A particle in a convex heptagon

The vertices are A(0, 0), B(3, 1), C(4, 2), D(4, 3), E(3, 4), F(1, 3) and G(0, 1). Bound the lowest eigenvalue λ of the continuum −∇² with hard walls.

Bounds are rounded outwards (lower ones down, upper ones up), and mean energies are rounded up. Gaps and errors come from the printed bounds.

Each side has a linear function d that vanishes on it, and a point's distance from it is d/|∇d|.

side | function | length | value at (2, 2) | length/distance
AB | d₁ = 3y − x | √10 | 4 | 5/2
BC | d₂ = y + 2 − x | √2 | 2 | 1
CD | d₃ = 4 − x | 1 | 2 | 1/2
DE | d₄ = 7 − x − y | √2 | 3 | 2/3
EF | d₅ = x + 5 − 2y | √5 | 3 | 5/3
FG | d₆ = 2x + 1 − y | √5 | 3 | 5/3
GA | d₇ = x | 1 | 2 | 1/2

The area is S = 9.5, the perimeter P = 12.463, and the last column adds up to Q = 8.5000. As d₁ + d₂ + 2d₅ = 12, the inradius is R ≤ 12/(√10 + √2 + 2√5) ≤ 1.327. With j = 2.4048255… the first zero of J₀, the classical inequalities for convex regions give:

name | inequality | bound
Hersch | λ ≥ (π/2R)² | 1.401
Makai | λ ≥ (πP/4S)² | 1.061
Faber–Krahn | λ ≥ πj²/S | 1.912
Pólya–Szegő | λ ≤ j²Q/2S | 2.588
Pólya | λ ≤ (πP/2S)² | 4.247

Next, |∇ψ|² = (∂yψ)² + (∂xψ)². The longest chords in these directions are 3×(0, 1) (between E and B) and (7/2)×(1, 0) (between C and (1/2, 2)). On a chord t×v, the squared derivative along v costs at least π²/t², so λ ≥ π²(1/9 + 4/49) ≥ 1.902.

Barta's bound is the infimum of −∇²φ/φ for a positive φ. With φ = d₁^0.9 d₂^0.1 d₃^0.8 d₄^0.3 d₅^0.9 d₆^0.1 d₇^0.9 that ratio is

0.9/d₁² + 0.18/d₂² + 0.16/d₃² + 0.42/d₄² + 0.45/d₅² + 0.45/d₆² + 0.09/d₇² − 0.72/(d₁d₂) − 1.44/(d₁d₃) + 1.08/(d₁d₄) + 11.34/(d₁d₅) + 0.9/(d₁d₆) + 1.62/(d₁d₇) − 0.16/(d₂d₃) + 0.54/(d₂d₅) + 0.06/(d₂d₆) + 0.18/(d₂d₇) − 0.48/(d₃d₄) + 1.44/(d₃d₅) + 0.32/(d₃d₆) + 1.44/(d₃d₇) − 0.54/(d₄d₅) + 0.06/(d₄d₆) + 0.54/(d₄d₇) − 0.72/(d₅d₆) − 1.62/(d₅d₇) − 0.36/(d₆d₇).

Exact Bernstein coefficients on 14 triangles show it to be at least 1.63. At (2.1, 2.2), where d = (4.5, 2.1, 1.9, 2.7, 2.7, 3, 2.1), it is 1.642. This bound is below Faber–Krahn's.

Crouzeix–Raviart elements prove λ₂ ≥ 4.38, so Temple's bound is mean − variance/(4.38 − mean). The trial states are d₁d₂d₃d₄d₅d₆d₇ times a polynomial. The mean energy and variance below belong to the polynomial that is best for Temple, and Rayleigh's upper bound has its own.

degree | terms | mean | variance | Temple | Rayleigh | gap/Rayleigh | time
0 | 1 | 2.5863 | 4.325 | 0.175 | 2.5863 | 93% | 7 ms
1 | 3 | 2.479 | 3.573 | 0.599 | 2.472 | 76% | 7 ms
2 | 6 | 2.377 | 2.846 | 0.956 | 2.334 | 59% | 9 ms
4 | 15 | 2.376 | 2.063 | 1.346 | 2.299 | 41% | 10 ms
6 | 28 | 2.3692 | 1.597 | 1.574 | 2.289 | 31% | 20 ms
8 | 45 | 2.3454 | 1.3111 | 1.700 | 2.2855 | 26% | 40 ms

Lehmann–Goerisch with 976 quintic finite-element functions gives 2.282507 ≤ λ ≤ 2.282511. Measured from the latter, Temple's error at degree 8 is about 190 times Rayleigh's. At G, with 153.4°, ψ grows as r^1.17, but these polynomials as r².